Free energy of the spin-½ XXZ model on the rutile net at T = 10

The infinite rutile net has sites A to F in each cell (x,y,z). The bonds are A–B(1,0,0), A–C(0,−1,0), A–D, A–D(0,0,−1), A–E, A–E(0,0,−1), B–F, B–F(0,0,−1), C–F, C–F(0,0,−1), D–F(1,−1,0), E–F and their translates, where a bare letter means cell 0. Each site has Pauli matrices X, Y, Z, and H is the sum of −XᵢXⱼ − YᵢYⱼ + 2 ZᵢZⱼ over bonds. Bound f = −T ln tr e^(−H/T) per site.

Bounds are rounded outwards (lower ones down, upper ones up). Gaps and their scale Δ come from the printed numbers, and Δ is rounded up.

Cover the lattice with copies of a tile of N sites. The product of their Gibbs states gives Nf ≤ −T ln tr e^(−H_tile/T) + ⟨cut bonds⟩ (Gibbs–Bogoliubov). For a lower bound, put bonds related by H's symmetries in one class, and divide each coupling in the tile by the share of its class that the tiles keep. H is then the mean of that tiling's symmetric images, and as f is concave in H, Nf is at least the scaled tile's free energy.

The tile 1 = A, 2 = C, 3 = D, 4 = E, 5 = F, 6 = B(1,0,0) has the trace 2e^(1.24) + e^(1.12) + e^(1.02) + e^(0.87) + e^(0.74) + … ≈ 74.90, and the cut bonds average zero, so f ≤ −7.1935. Scaling 1–3, 1–4, 2–5 by 8/3 and 4–5, 1–6 by 2 makes the trace 2e^(3.03) + e^(2.72) + e^(2.44) + e^(2.15) + 2e^(1.76) + … ≈ 160.434, so f ≥ −8.4632.

These are the bounds from the most compact tiles found, with times that leave out that search.
N | bonds kept | f ≥ | f ≤ | time
6 | 5 of 12 | −8.4632 | −7.1935 | 0.03 s
12 | 14 of 24 | −8.0200 | −7.2981 | 3 s

Now order the sites by z, then y, then x, then letter. Give each a shield, a few earlier sites, and let h be its bonds to earlier sites. By strong subadditivity, f is at least the mean over sites of ⟨h⟩ − T[S(site and shield) − S(shield)]. Each term alone is at least −T ln λmax(R), where R is e^(−h/T) traced over the site.
A has the earlier neighbours C(0,−1,0), E(0,0,−1), D(0,0,−1), and R has eigenvalues 2.065 (×4), 2.205 (×2), 2.457 (×2). Its shield then grows by F(1,−1,0), F(1,0,−1).
B has the earlier neighbours A(−1,0,0), F(0,0,−1), and R has eigenvalues 2.000, 2.092, 2.215 (×2). Its shield then grows by A, D(−1,0,0), E(−1,0,0).
C has the earlier neighbour F(0,0,−1), and R = 2.065. Its shield then grows by B, D(0,1,−1), E(0,1,−1), A.
D has the earlier neighbours A, F(1,−1,0), and R has eigenvalues 2.000, 2.092, 2.215 (×2). Its shield then grows by F(0,−1,0), C, B.
E has the earlier neighbour A, and R = 2.065. Its shield then grows by D, C, B, F(0,−1,0).
F has the earlier neighbours E, C, B, and R has eigenvalues 2.065 (×4), 2.205 (×2), 2.457 (×2). Its shield then grows by D(−1,0,0), E(−1,0,0).
So −(5/3) ln(2.457 × 2.215 × 2.065 × 2.215 × 2.065 × 2.457) gives f ≥ −8.07. The Markov entropy decomposition instead minimizes that mean over density matrices that agree wherever their images under H's symmetries overlap, with shields grown to k sites. Its gap to the best tiling's f ≤ −7.2981 is given relative to Δ = 0.654, the most that the best lower bound lets f lie below −T ln 2.
k | unknown averages | f ≥ | gap/Δ | time
1 | 18 | −7.8836 | 90% | 0.3 s
2 | 18 | −7.7680 | 72% | 0.3 s
3 | 46 | −7.6587 | 55% | 0.6 s
4 | 249 | −7.5968 | 46% | 2 s
5 | 1082 | −7.5854 | 44% | 9 s

These are some uncertified averages in the density matrices that attain those bounds.
average | k = 1 | k = 2 | k = 5
⟨XX⟩ on A, B(1,0,0) | 0.116 | 0.129 | 0.106
⟨ZZ⟩ on A, B(1,0,0) | −0.359 | −0.325 | −0.238
⟨XX⟩ on A, D | 0.117 | 0.123 | 0.115
⟨ZZ⟩ on A, D | −0.356 | −0.291 | −0.227
⟨ZZ⟩ on C(0,−1,0), E(0,0,−1) | 0.785 | 0.478 | 0.072
⟨ZZ⟩ on E(0,0,−1), D(0,0,−1) | 0.776 | 0.142 | 0.091
⟨ZZ⟩ on A(−1,0,0), F(0,0,−1) | 0.815 | 0.708 | 0.215

With translations as the only lattice symmetry, k = 4 gives −7.6463. For comparison, the high-temperature series −T ln 2 − 6T⁻¹ − 4T⁻² + 18T⁻³ is no bound. It is set beside the bounds on f here.
T | k = 4 ≥ | tiles ≤ | series
40 | −27.880 | −27.814 | −27.878
20 | −14.179 | −14.043 | −14.171
10 | −7.597 | −7.298 | −7.553
5 | −4.936 | −4.199 | −4.682
5/2 | −4.485 | −3.050 | −3.621